Casimir inequalities for a spin-½ Heisenberg branched chain with five sites and one pendant spin per cell

Each cell n ∈ ℤ has spins aₙ, bₙ, cₙ, dₙ and fₙ of length ½ (ħ = 1), and

H = Σₙ [2 (aₙ·bₙ + aₙ·cₙ + fₙ·aₙ₊₁ + cₙ·fₙ) + bₙ·dₙ].

Bound the ground-state energy per cell, e, in exact rationals by adding angular momenta.

Bounds and percentage ranges are rounded outwards (lower ends down, upper ends up). The gap and percentages come from the printed bounds.

Averaged over n, let x = ⟨aₙ·bₙ⟩, y = ⟨aₙ·cₙ + fₙ·aₙ₊₁⟩/2, z = ⟨bₙ·dₙ⟩ and u = ⟨cₙ·fₙ⟩, so that e = 2x + 4y + z + 2u. A block here is two groups of spins, with one coupling inside each and one between them. The pairs in a group of total length A add up to [A(A + 1) − Σs(s + 1)]/2, and groups of lengths A ≥ B have a scalar product in [−B(A + 1), AB]. A block's lowest level, averaged over its images under the lattice's symmetries, is a linear inequality on the means, and a linear program combines these.

Single bonds give x ≥ −3/4, y ≥ −3/4, z ≥ −3/4 and u ≥ −3/4, so e ≥ −3/2 − 3 − 3/4 − 3/2 = −27/4 = −6.75.

Blocks of three spins:
- a₁·(b₁ + c₁) ≥ −½×(1 + 1), so x + y ≥ −1 (the last optimum had −3/2).
- b₁·(a₁ + d₁) ≥ −½×(1 + 1), so x + z ≥ −1 (was −3/2).
- a₂·(f₁ + c₂) ≥ −½×(1 + 1), so y ≥ −1/2 (was −3/4).
- f₁·(c₁ + a₂) ≥ −½×(1 + 1), so y + u ≥ −1 (was −3/2).
Then e = (x + y) + (x + z) + y + 2(y + u) ≥ −1 − 1 − 1/2 − 2 = −9/2 = −4.5. An optimal point is x = −1/2, y = −1/2, z = −1/2, u = −1/2.

Blocks of four spins:
- a₂·(f₁ + b₂ + c₂) ≥ −½×(3/2 + 1), so x + 2y ≥ −5/4 (was −3/2).
Then e = (x + 2y) + (x + z) + 2(y + u) ≥ −5/4 − 1 − 2 = −17/4 = −4.25. An optimal point is x = −1/4, y = −1/2, z = −3/4, u = −1/2. Such blocks of five or six gain nothing in x, y, z and u alone.

All two-group blocks of up to six among seven consecutive spins (ordered a₁, b₁, c₁, d₁, f₁, a₂, …), with 22 unknowns, stay at −17/4.

From above, take products of blocks in which two groups at full length are coupled to their least total spin. The projection theorem gives the moments, and a bond between blocks has their product. Periods of 1 and 2 cells were searched.
- Single spins, repeated every two cells: point a₁, d₁, f₁, b₂, c₂ up and b₁, c₁, a₂, d₂, f₂ down. Then x = −1/4, y = −1/4, z = −1/4 and u = −1/4, so e ≤ −9/4 = −2.25.
- Pairs, repeated every cell: couple a₁ with b₁ to a singlet, so that ⟨a₁·b₁⟩ = −3/4; likewise c₁ with f₁; point d₁ up. Then x = −3/4, y = 0, z = 0 and u = −3/4, so e ≤ −3.
- Up to five spins, repeated every two cells: couple a₁ + d₁ (spin 1) with b₁ + c₁ (spin 1) to a singlet, so that, for example, ⟨a₁·b₁⟩ = −1/2; likewise f₁ + b₂ with a₂ + d₂; couple c₂ with f₂ to a singlet, so that ⟨c₂·f₂⟩ = −3/4. Then x = −1/2, y = (−2×1/2 + 2×0)/4 = −1/4, z = −1/2 and u = (0 − 3/4)/2 = −3/8, so e ≤ −13/4 = −3.25.

Numerically, locally translation-invariant density matrices on 11 spins certify e ≥ −3.836 (0.9 s for the best cluster tried), and a matrix-product state of bond dimension 32 certifies e ≤ −3.777 (1 s). The gap between the rational bounds −17/4 and −13/4 is 1.00, about 26% of |e| ≈ 3.777. By the numerical bounds, the rational lower bound's own error is 41 to 48% of that gap.

The matrix-product state has x = −0.400, y = −0.349, z = −0.544 and u = −0.518 (uncertified). Its excess over −17/4 is the sum of each inequality's slack times its multiplier:

inequality | slack | multiplier | product
x + 2y ≥ −5/4 | 0.152 | 1 | 0.152
x + z ≥ −1 | 0.056 | 1 | 0.056
y + u ≥ −1 | 0.133 | 2 | 0.266

These products, from the rounded means, add up to 0.474.

With coupling J on the x, y and u bonds, e = Jx + 2Jy + z + Ju. The inequalities above give:

J | optimal x, y, z, u | e ≥
0 to 2 | −1/4, −1/2, −3/4, −1/2 | −3/4 − (7/4)J
2 to 4 | −3/4, −1/4, −1/4, −3/4 | −1/4 − 2J